⁸⁴Zr in the p1/2–g9/2 shell model with a surface delta force

⁸⁴Zr is modelled as two protons and six neutrons outside an inert ⁷⁶Sr core, in the finite basis of the orbits 1p1/2 and 0g9/2 at ε = 0 and 0.9 MeV. They interact only through the surface delta force −4πA δ(Ω₁₂), with all radial integrals set to 1 and A = 0.4 MeV for pairs of isospin 0 and 0.3 MeV for isospin 1. Bound the ground-state energy E, the lowest of 3,990 levels.

Bounds are rounded outwards (lower ones down, upper ones up). Gaps come from the printed numbers, and each set of other percentages is rounded to sum to 100%, counting any unlisted rest.

Diagonal elements of the interaction V, in MeV:
p1/2–p1/2, J = 0, 1: −0.30, −0.40
p1/2–g9/2, J = 4, 5: −0.80, −0.44 (T = 0) and 0, −0.27 (T = 1)
g9/2–g9/2, J = 0…9: −1.50, −1.03, −0.36, −0.45, −0.19, −0.36, −0.11, −0.40, −0.06, −0.73
Between J = 0 pairs in p1/2, g9/2, V ≈ [−0.30, −0.67; −0.67, −1.50].

Average over all determinants of protons (p1/2)², neutrons (p1/2)² (g9/2)⁴. Pair counts times means of the unrounded V, isospin 0 then 1, are 3·(−0.400) + 3·(−0.300) for p1/2–p1/2, 4·(−0.600) + 12·(−0.150) for p1/2–g9/2 and 6·(−0.167) for g9/2–g9/2. With Σε = 3.6, this centroid, which E can't exceed, is about −3.70.

H is the sum over 28 pairs of V + (ε₁ + ε₂)/7, whose lowest eigenvalues, with their (J, T), are at least −1.592 (0⁺, 1), −1.090 (1⁺, 0), −0.672 (4⁻, 0) and −0.469 (9⁺, 0). So E ≥ 28·(−1.592) ≥ −44.58. By Yang's bound one pair state holds at most 8·18/(2·24) = 3 pairs, so filling the multiplets gives E ≥ 9·(−1.592) + 9·(−1.090) + 10·(−0.672) ≥ −30.86.

Minimizing ⟨H⟩ over two-body density matrices that obey necessary conditions gives a lower bound. Coupled to good angular momentum, the matrix has 18 entries, with ⟨T²⟩ ≥ 6. D, Q and G require ⟨O†O⟩ ≥ 0 for O = aa, a†a† and a†a, and T1 and T2 require ⟨O†O + OO†⟩ ≥ 0 for a†a†a† and a†a†a, in blocks labelled by the rank, parity and isospin of O. Where a row's optimum clearly violates a block not yet imposed, one is named. The last row gives up isospin averaging, to fix exactly Z = 2 valence protons.
conditions | blocks, largest size | E ≥ | gap | violated eigenvalue | time
D | 14, 2 | −44.558 | 1137% | G(1⁺, 0): −2.6 | 8 ms
DQ | 28, 2 | −44.558 | 1137% | G(1⁺, 0): −2.6 | 10 ms
DG | 38, 2 | −8.593 | 48% | Q(1⁺, 0): −0.096 | 20 ms
DQG | 52, 2 | −8.534 | 46% | T2(3/2⁻, 1/2): −0.16 | 20 ms
+T1 | 93, 5 | −8.497 | 45% | T2(3/2⁻, 1/2): −0.17 | 50 ms
+T2 | 140, 16 | −7.454 | 14% | – | 0.1 s
+sharp Z | 156, 32 | −7.056 | 1.6% | – | 0.3 s
From above, Hartree–Fock (0.1 s) gives −4.277 and diagonalization in the better parity sector (1,938 states, 60 ms) gives −7.003. So −7.056 ≤ E ≤ −7.003 MeV, with the lower bound from the +sharp Z row, whose own certificate isn't printed. Gaps to that upper bound are shares of 3.303 MeV, the trial state's gain below the centroid.

In the trial state, the DQG certificate's squares make up its gap of 1.531 MeV (G 57%, D 38%, Q 5%). Of its 24 G blocks, these matter most. Listed, from unrounded values, are the lowest eigenvalue at the DQ optimum, the MeV lost if the block is dropped, its squares' value in the trial state, and the main transitions in its leading square.
block | eigenvalue | loss | value | transitions
(1⁺, 0) | −2.55 | 2.0 | 0.01 | 97% g9/2→g9/2
(5⁻, 0) | −2.19 | 1.1 | 0.14 | 70% g9/2→p1/2, 30% p1/2→g9/2
(3⁺, 0) | −1.89 | 0.90 | 0.01 | 100% g9/2→g9/2
(1⁺, 1) | −0.57 | 0.64 | 0.65 | 76% g9/2→g9/2, 24% p1/2→p1/2
(5⁺, 0) | −1.89 | 0.25 | 0.04 | 100% g9/2→g9/2
(4⁻, 0) | −2.19 | 0.22 | 0.03 | 87% g9/2→p1/2, 13% p1/2→g9/2

The orbits' occupations (uncertified), and the number of pairs in the fullest J = 0 isotriplet, with I the total spin:
optimum | p1/2 | g9/2 | pairs | ⟨I²⟩
DQ | 1.70 | 6.30 | 28.00 | −943.2
DQG | 2.25 | 5.75 | 2.94 | 0.0
+T1 | 2.11 | 5.89 | 2.94 | 0.0
+T2 | 2.91 | 5.09 | 2.86 | 1.6
Hartree–Fock | 4.00 | 4.00 | 3.00 | 16.0
diagonalization | 2.78 | 5.22 | 2.94 | 0

With ⟨H⟩ ≤ −7 added, the last rung proves that the lowest state has, on average, 2.31 to 3.13 nucleons in p1/2 and 4.87 to 5.69 in g9/2. So p1/2 holds at least 0.87 fewer than the 4 of simple filling.